Freezing one spin at a time: a lower bound for an open chain of 12 sites in the Hubbard model

The 12 sites have one orbital each, and the 11 bonds are 1–2–…–12. The Hamiltonian is H = −t Σ hᵢⱼ + U Σ nᵢ↑nᵢ↓, where hᵢⱼ = Σσ (c†ᵢσ cⱼσ + h.c.) hops along a bond. Here t = 1 and U = 6, so energies are in units of t.

We bound E₀, the lowest energy of this finite lattice model with 10 electrons, from below using only 12×12 matrices.

Bounds are rounded outwards (lower ones down, upper ones up), unless marked “about”. Gaps and percentages come from the printed numbers.

The one-electron levels are ±1.942, ±1.771, ±1.497, ±1.136, ±0.709 and ±0.241, so 10 free electrons close a shell below a gap of 0.468. Minimizing the one-body part and the interaction separately gives about −14.11. From above, the best determinant found, which breaks spin symmetry with |n↑ − n↓| up to 0.94, gives −5.293 and a Lanczos vector of spin 0 over 627,264 determinants gives E₀ ≤ −7.363, a correlation energy of 2.070.

Every multiplet has a state with five electrons of each spin. Write H = H↑ + H↓, where H↑ has the up spins' one-body terms and half of the interaction. The down electrons don't move in H↑ (a Falicov–Kimball model), so its minimum is found by freezing them on five sites, raising those by 3, and filling the lowest five levels. H↓ has the same minimum. There are 792 patterns, in 396 symmetry classes, and all were bounded in interval arithmetic in 0.02 s. These are the lowest eight and the highest two. A bond is cut if just one of its ends holds a frozen electron.

frozen on | equivalent patterns | bonds cut | moving electrons there | energy ≥
{1, 3, 4, 6, 12} | 2 | 6 | 0.38 | −4.2535
{1, 3, 4, 8, 12} | 2 | 6 | 0.37 | −4.2518
{1, 3, 4, 10, 12} | 2 | 6 | 0.38 | −4.2505
{1, 5, 6, 8, 12} | 2 | 6 | 0.37 | −4.2428
{1, 3, 7, 8, 12} | 2 | 6 | 0.37 | −4.2404
{1, 3, 5, 6, 12} | 2 | 6 | 0.38 | −4.2327
{1, 2, 4, 10, 12} | 2 | 6 | 0.37 | −4.2277
{1, 2, 4, 8, 12} | 2 | 6 | 0.35 | −4.2234
{3, 4, 5, 6, 10} | 2 | 4 | 0.36 | −3.3797
{3, 4, 5, 6, 7} | 2 | 2 | 0.28 | −3.3382

With {1, 3, 4, 6, 12} frozen, the filled levels are −1.774, −1.153, −0.657, −0.526 and −0.144, and the next is 0.820. Before rounding, the filled levels add up to the table's first energy, so E₀ ≥ 2×(−4.2535) = −8.5070. That closes 83% of the distance from −14.11 to the upper bound and leaves 55% of the correlation energy.

Nothing yet makes the frozen and the moving electrons share one density, as the two spins do at Sᶻ = 0 in any multiplet. Adding Σ wᵢ(nᵢ↑ − nᵢ↓) to H↑ and subtracting it from H↓ leaves H unchanged, and keeps the halves mirror images. A moving electron now pays wᵢ and a frozen one −wᵢ. The table gives mean densities per spin and site for the pattern above, each rounded on its own, and tuned values of w, with w₁ = 0.

equivalent sites | frozen | moving | trial state | w
1, 12 | 1 | 0.06 | 0.45 | 0
2, 11 | 0 | 0.77 | 0.43 | 0.11
3, 10 | 1/2 | 0.27 | 0.39 | 0.1
4, 9 | 1/2 | 0.36 | 0.41 | 0.09
5, 8 | 0 | 0.66 | 0.40 | 0.1
6, 7 | 1/2 | 0.39 | 0.42 | 0.09

lowest patterns now | bonds cut | filled levels' sum ≥ | Σw over the pattern | energy ≥
{3, 5, 6, 8, 9} | 6 | −3.5833 | 0.48 | −4.0633
{1, 5, 7, 8, 10} | 7 | −3.6722 | 0.39 | −4.0622
{1, 3, 7, 8, 10} | 7 | −3.6685 | 0.39 | −4.0585
{3, 5, 6, 8, 10} | 8 | −3.5685 | 0.49 | −4.0585
{1, 3, 4, 8, 12} | 6 | −3.7681 | 0.29 | −4.0581
{2, 3, 5, 6, 10} | 6 | −3.5577 | 0.5 | −4.0577

So E₀ ≥ 2×(−4.0633) = −8.1266, and the gap shrinks by 33%, to 37% of the correlation energy. For other U and electron numbers N the same steps give:

U | N | a lowest pattern at w = 0 | bonds cut | E₀ ≥ | with tuned w | E₀ ≤ (determinant)
−4 | 10 | {2, 4, 6, 9, 11} | 10 | −27.163 | −26.875 | −24.808
0.5 | 10 | {1, 3, 5, 10, 12} | 8 | −13.255 | −13.138 | −13.055
2 | 10 | {1, 3, 5, 10, 12} | 8 | −11.248 | −10.932 | −9.918
4 | 10 | {1, 3, 4, 6, 12} | 6 | −9.490 | −9.119 | −6.819
8 | 10 | {1, 3, 4, 8, 12} | 6 | −7.908 | −7.551 | −4.619
16 | 10 | {1, 2, 4, 5, 12} | 4 | −6.964 | −6.752 | −3.911
6 | 4 | {1, 12} | 2 | −7.269 | −6.992 | −6.345
6 | 6 | {1, 2, 12} | 2 | −9.620 | −9.220 | −7.321
6 | 8 | {1, 2, 11, 12} | 2 | −10.102 | −9.737 | −6.778
6 | 12 | {1, 3, 5, 7, 9, 11} | 11 | −5.908 | −5.908 | −3.573
6 | 14 | {2, 3, 4, 5, 6, 8, 11} | 6 | 3.493 | 3.873 | 6.707
6 | 16 | {3, 4, 5, 6, 7, 8, 9, 10} | 2 | 13.898 | 14.263 | 17.222